Single positivity conditions for spinless fermions on a square with a triangular roof

The c are fermion operators, and n = c†c. There are N particles. Enclose the lowest eigenvalue E₀ of
  (a) H = 3n₁n₂ + 3n₁n₄ + 8n₁n₅ + 3n₂n₃ + 8n₂n₅ + 8n₃n₄ + (c†₁c₂ + c†₁c₄ − c†₁c₅ + c†₂c₃ − c†₂c₅ − c†₃c₄ + h.c.); N = 3
  (b) H = 2n₁n₂ + 2n₁n₄ + 2n₁n₅ + 2n₂n₃ + 2n₂n₅ + 2n₃n₄ + (c†₁c₂ + c†₁c₄ + c†₁c₅ + c†₂c₃ + c†₂c₅ + c†₃c₄ + h.c.); N = 2

Bounds are rounded outwards (lower ones down, upper ones up). Percentages come from the rounded numbers as printed.

(a) H is unchanged by complex conjugation and the site permutation (1 2)(3 4). Average the ground state over the group that these generate, and write ≃ between operators that then have equal means. Then H ≃ 2c†₁c₂ + 4c†₁c₄ − 4c†₁c₅ − 2c†₃c₄ + 3n₁n₂ + 6n₁n₄ + 16n₁n₅ + 8n₃n₄. The aim is to write this as a constant plus positive multiples of operators P with ⟨P⟩ ≥ 0. Below, |A|² is A†A. The standard conditions D, Q and G are A†A for A made of cc, c†c† and c†c, while T1 and T2 are A†A + AA† for ccc and c†cc.

With inequalities on single sites and bonds, the operators are
  P₁ = Σn − 3 ≃ −3 + 2n₁ + 2n₃ + n₅ (mean 0)
  P₂ = n₁n₂ (D)
  P₃ = (1 − n₁)(1 − n₂) = 1 − n₁ − n₂ + n₁n₂ ≃ 1 − 2n₁ + n₁n₂ (Q)
  P₄ = |n₁(1 − n₂) + c†₁c₂|² = n₁ + n₂ − 2n₁n₂ + (c†₁c₂ + h.c.) ≃ 2n₁ + 2c†₁c₂ − 2n₁n₂
  P₅ = (1 − n₁)(1 − n₄) = 1 − n₁ − n₄ + n₁n₄ ≃ 1 − n₁ − n₃ + n₁n₄ (Q)
  P₆ = |n₁(1 − n₄) + c†₁c₄|² = n₁ + n₄ − 2n₁n₄ + (c†₁c₄ + h.c.) ≃ n₁ + n₃ + 2c†₁c₄ − 2n₁n₄
  P₇ = n₁n₅ (D)
  P₈ = (1 − n₁)(1 − n₅) = 1 − n₁ − n₅ + n₁n₅ (Q)
  P₉ = |n₁(1 − n₅) − c†₁c₅|² = n₁ + n₅ − 2n₁n₅ − (c†₁c₅ + h.c.) ≃ n₁ + n₅ − 2c†₁c₅ − 2n₁n₅
  P₁₀ = (1 − n₃)(1 − n₄) = 1 − n₃ − n₄ + n₃n₄ ≃ 1 − 2n₃ + n₃n₄ (Q)
  P₁₁ = |n₃(1 − n₄) − c†₃c₄|² = n₃ + n₄ − 2n₃n₄ − (c†₃c₄ + h.c.) ≃ 2n₃ − 2c†₃c₄ − 2n₃n₄
Then 2H ≃ 26P₁ + 3P₂ + 7P₃ + 2P₄ + 20P₅ + 4P₆ + 10P₇ + 30P₈ + 4P₉ + 20P₁₀ + 2P₁₁ + 1, so E₀ ≥ 1/2 = 0.5.

Allowing triangles too, the new operators are
  P₁₂ = n₃n₄ (D)
  P₁₃ = |c₁ + c₂ − c₅|² = n₁ + n₂ + n₅ + (c†₁c₂ − c†₁c₅ − c†₂c₅ + h.c.) ≃ 2n₁ + n₅ + 2c†₁c₂ − 4c†₁c₅
  P₁₄ = |c†₁ + 2c†₂ + 2c†₅|² = 9 − n₁ − 4n₂ − 4n₅ − (2c†₁c₂ + 2c†₁c₅ + 4c†₂c₅ + h.c.) ≃ 9 − 5n₁ − 4n₅ − 4c†₁c₂ − 12c†₁c₅
  P₁₅ = n₁n₂n₅ + (1 − n₁)(1 − n₂)(1 − n₅) = 1 − n₁ − n₂ − n₅ + n₁n₂ + n₁n₅ + n₂n₅ ≃ 1 − 2n₁ − n₅ + n₁n₂ + 2n₁n₅ (T1)
Then 7H ≃ 78P₁ + 10P₄ + 70P₅ + 14P₆ + 30P₈ + 57P₁₀ + 7P₁₁ + 13P₁₂ + P₁₃ + 2P₁₄ + 41P₁₅ + 18, so E₀ ≥ 18/7 ≥ 2.5714.

For an upper bound, take the state (unnormalized; a ket lists its sites' occupations, and its own creation operators stand in the order of those sites):
  6|11100⟩ + 6|11010⟩ − |10110⟩ − 3|10101⟩ − 2|10011⟩ − |01110⟩ + 2|01101⟩ + 3|01011⟩ − 2|00111⟩ on sites 1, 2, 3, 4 and 5, with ⟨c†₁c₂⟩ = −11/104, ⟨c†₁c₄⟩ = ⟨c†₂c₃⟩ = −3/26, ⟨c†₁c₅⟩ = ⟨c†₂c₅⟩ = 4/13, ⟨c†₃c₄⟩ = 6/13, ⟨n₁n₂⟩ = 9/13, ⟨n₁n₄⟩ = ⟨n₂n₃⟩ = 41/104, ⟨n₁n₅⟩ = ⟨n₂n₅⟩ = 1/8, ⟨n₃n₄⟩ = 3/52
This gives 2·(−11/104) + 4·(−3/26) − 4·(4/13) − 2·(6/13) = −147/52 from the hopping and 3·(9/13) + 6·(41/104) + 16·(1/8) + 8·(3/52) = 359/52 from the interaction. So ⟨H⟩ = 53/13 ≤ 4.0770.

Hence 2.5714 ≤ E₀ ≤ 4.0770, a gap of 53% of the energy that the trial state gains by hopping (2.827). Numerically (uncertified) E₀ ≈ 4.0436, so the lower bound has 98% of the slack.

(b) Average as before. Then H ≃ 2c†₁c₂ + 4c†₁c₄ + 4c†₁c₅ + 2c†₃c₄ + 2n₁n₂ + 4n₁n₄ + 4n₁n₅ + 2n₃n₄.

With inequalities on single sites and bonds, the operators are
  P₁ = 2 − Σn ≃ 2 − 2n₁ − 2n₃ − n₅ (mean 0)
  P₂ = n₁n₂ (D)
  P₃ = (1 − n₁)(1 − n₂) = 1 − n₁ − n₂ + n₁n₂ ≃ 1 − 2n₁ + n₁n₂ (Q)
  P₄ = |n₁(1 − n₂) + c†₁c₂|² = n₁ + n₂ − 2n₁n₂ + (c†₁c₂ + h.c.) ≃ 2n₁ + 2c†₁c₂ − 2n₁n₂
  P₅ = n₁n₄ (D)
  P₆ = |n₁(1 − n₄) + c†₁c₄|² = n₁ + n₄ − 2n₁n₄ + (c†₁c₄ + h.c.) ≃ n₁ + n₃ + 2c†₁c₄ − 2n₁n₄
  P₇ = n₁n₅ (D)
  P₈ = |n₁(1 − n₅) + c†₁c₅|² = n₁ + n₅ − 2n₁n₅ + (c†₁c₅ + h.c.) ≃ n₁ + n₅ + 2c†₁c₅ − 2n₁n₅
  P₉ = n₃n₄ (D)
  P₁₀ = |n₃(1 − n₄) + c†₃c₄|² = n₃ + n₄ − 2n₃n₄ + (c†₃c₄ + h.c.) ≃ 2n₃ + 2c†₃c₄ − 2n₃n₄
Then H ≃ 2P₁ + 3P₂ + P₃ + P₄ + 8P₅ + 2P₆ + 8P₇ + 2P₈ + 4P₉ + P₁₀ − 5, so E₀ ≥ −5.

Allowing triangles too, the new operators are
  P₁₁ = n₅
  P₁₂ = (1 − n₃)(1 − n₄) = 1 − n₃ − n₄ + n₃n₄ ≃ 1 − 2n₃ + n₃n₄ (Q)
  P₁₃ = |c₁ + c₂ + c₅|² = n₁ + n₂ + n₅ + (c†₁c₂ + c†₁c₅ + c†₂c₅ + h.c.) ≃ 2n₁ + n₅ + 2c†₁c₂ + 4c†₁c₅
  P₁₄ = n₁n₂n₅ + (1 − n₁)(1 − n₂)(1 − n₅) = 1 − n₁ − n₂ − n₅ + n₁n₂ + n₁n₅ + n₂n₅ ≃ 1 − 2n₁ − n₅ + n₁n₂ + 2n₁n₅ (T1)
Then H ≃ 8P₅ + 2P₆ + 2P₉ + P₁₀ + P₁₁ + 2P₁₂ + P₁₃ + 2P₁₄ − 4, so E₀ ≥ −4.

For an upper bound, take the state:
  3|11000⟩ − 4|10100⟩ + |10010⟩ − 2|10001⟩ − |01100⟩ + 4|01010⟩ + 2|01001⟩ − 2|00110⟩ − 5|00101⟩ + 5|00011⟩ on sites 1, 2, 3, 4 and 5, with ⟨c†₁c₂⟩ = ⟨n₁n₅⟩ = ⟨n₂n₅⟩ = ⟨n₃n₄⟩ = 4/105, ⟨c†₁c₄⟩ = ⟨c†₂c₃⟩ = −2/7, ⟨c†₁c₅⟩ = ⟨c†₂c₅⟩ = −31/105, ⟨c†₃c₄⟩ = −11/35, ⟨n₁n₂⟩ = 3/35, ⟨n₁n₄⟩ = ⟨n₂n₃⟩ = 1/105
This gives 2·(4/105) + 4·(−2/7) + 4·(−31/105) + 2·(−11/35) = −302/105 from the hopping and 2·(3/35) + 4·(1/105) + 6·(4/105) = 46/105 from the interaction. So ⟨H⟩ = −256/105 ≤ −2.4380.

Hence −4 ≤ E₀ ≤ −2.4380, a gap of 54% of the energy that the trial state gains by hopping (2.876). Numerically E₀ ≈ −2.4495, so the lower bound has over 99% of the slack.